Torsional levels of 4-chlorobenzaldehyde

Let φ be the C–C–C–O dihedral angle of 4-chlorobenzaldehyde (SMILES O=Cc1ccc(Cl)cc1). In cm⁻¹, on 2π-periodic functions,

H = −F d²/dφ² + V, F = 1.66, V = 1401 − 1448 cos 2φ + 47 cos 4φ.

V was fitted to MP2/def2-TZVP energies along a relaxed scan (rms error 4 cm⁻¹), and F to the inverse reduced moment of inertia; the rounded numbers define H. Let E₀ < E₁ < … be the levels whose states are even in φ and have period π. Bound the ground level E₀ and the spacings above it, and find what they prove about the shape of 4-chlorobenzaldehyde. All claims are about this model, not about experiment.

Bounds, including derived ones, the tabulated min U and any figure marked "at least" or "at most", are rounded outwards (lower ones down, upper ones up). Percentages come from the printed numbers.

Between 0° and 90°, V peaks at 90° (2896.0). The well at 0° has V = 0.000 and V″ = 5040.00, so its harmonic quantum is √(2·1.66·5040.00) = 129.355 and its harmonic ground level 64.678.

For any S(φ), Barta's inequality with exp S gives E₀ ≥ min U, where U = V − 1.66(S″ + S′²). A cosine series S makes U a polynomial in cos 2φ, whose minimum is checked by Sturm's theorem.

S = 9.63 cos 2φ gives U ≈ 1093.113 − 1384.057 cos 2φ + 354.887 cos 4φ, with the minimum 63.500 at 6°.

S = 12.49965 cos 2φ − 0.6996 cos 4φ gives a U with the minima 64.4163 at 0° and 64.4169 at 11°.

S = 13.77457 cos 2φ − 1.212208 cos 4φ + 0.086589 cos 6φ gives a U with the minima 64.44106 at 5° and 64.44112 at 15°.

cosines in S | best min U found | distance to the upper bound 64.442160, relative to the zero-point energy 64.4 | time
1 | 63.49 | 1.5% | 80 ms
2 | 64.416 | 0.041% | 100 ms
3 | 64.4410 | 0.0018% | 200 ms
4 | 64.442097 | 9.8×10⁻⁵% | 300 ms

Excited levels need another argument. Keep cos mφ for even m ≤ M. Within the omitted waves H ≥ 1.66m², and only the first 2 of them couple back, so a finite matrix bounds every level from below. That floor passes E₁ only from m ≈ √(320.2/1.66) = 13.9. The upper ends are Ritz values, and the results after this table use M = 42. Rows that would repeat the one above are left out.

M | E₀ | E₁ | time
6 | [−275, 112] | [165, 857] | 4 ms
12 | [−70, 67] | [75, 382] | 6 ms
18 | [64.361, 64.461] | [244, 323] | 9 ms
24 | [64.442121, 64.442185] | [320.218, 320.252] | 8 ms
30 | [64.442159, 64.442160] | [320.241692, 320.241704] | 10 ms
36 | [64.442159, 64.442160] | [320.241698, 320.241699] | 10 ms

In this table Barta's bound with 4 cosines is passed at M = 24. The lowest harmonic level, 64.678, is too high by at least 0.23.

With E₁ in [320.241698, 320.241699], the spacing E₁ − E₀ is 255.79 to 255.80. The same truncation works in the other sectors, where the bounds are subtracted before rounding. Among sin mφ with even m, the lowest level is 128.39 to 128.40 above E₀. Among cos mφ with odd m, the lowest level is at most 2×10⁻⁹ above E₀. Among sin mφ with odd m, the lowest level is 128.39 to 128.40 above E₀. E₀ is about 2831.6 below the lowest peak, at 90°.

Gaps and ratios use the printed bounds unless stated. Intermediate decimals and uncertified values are each rounded from full precision.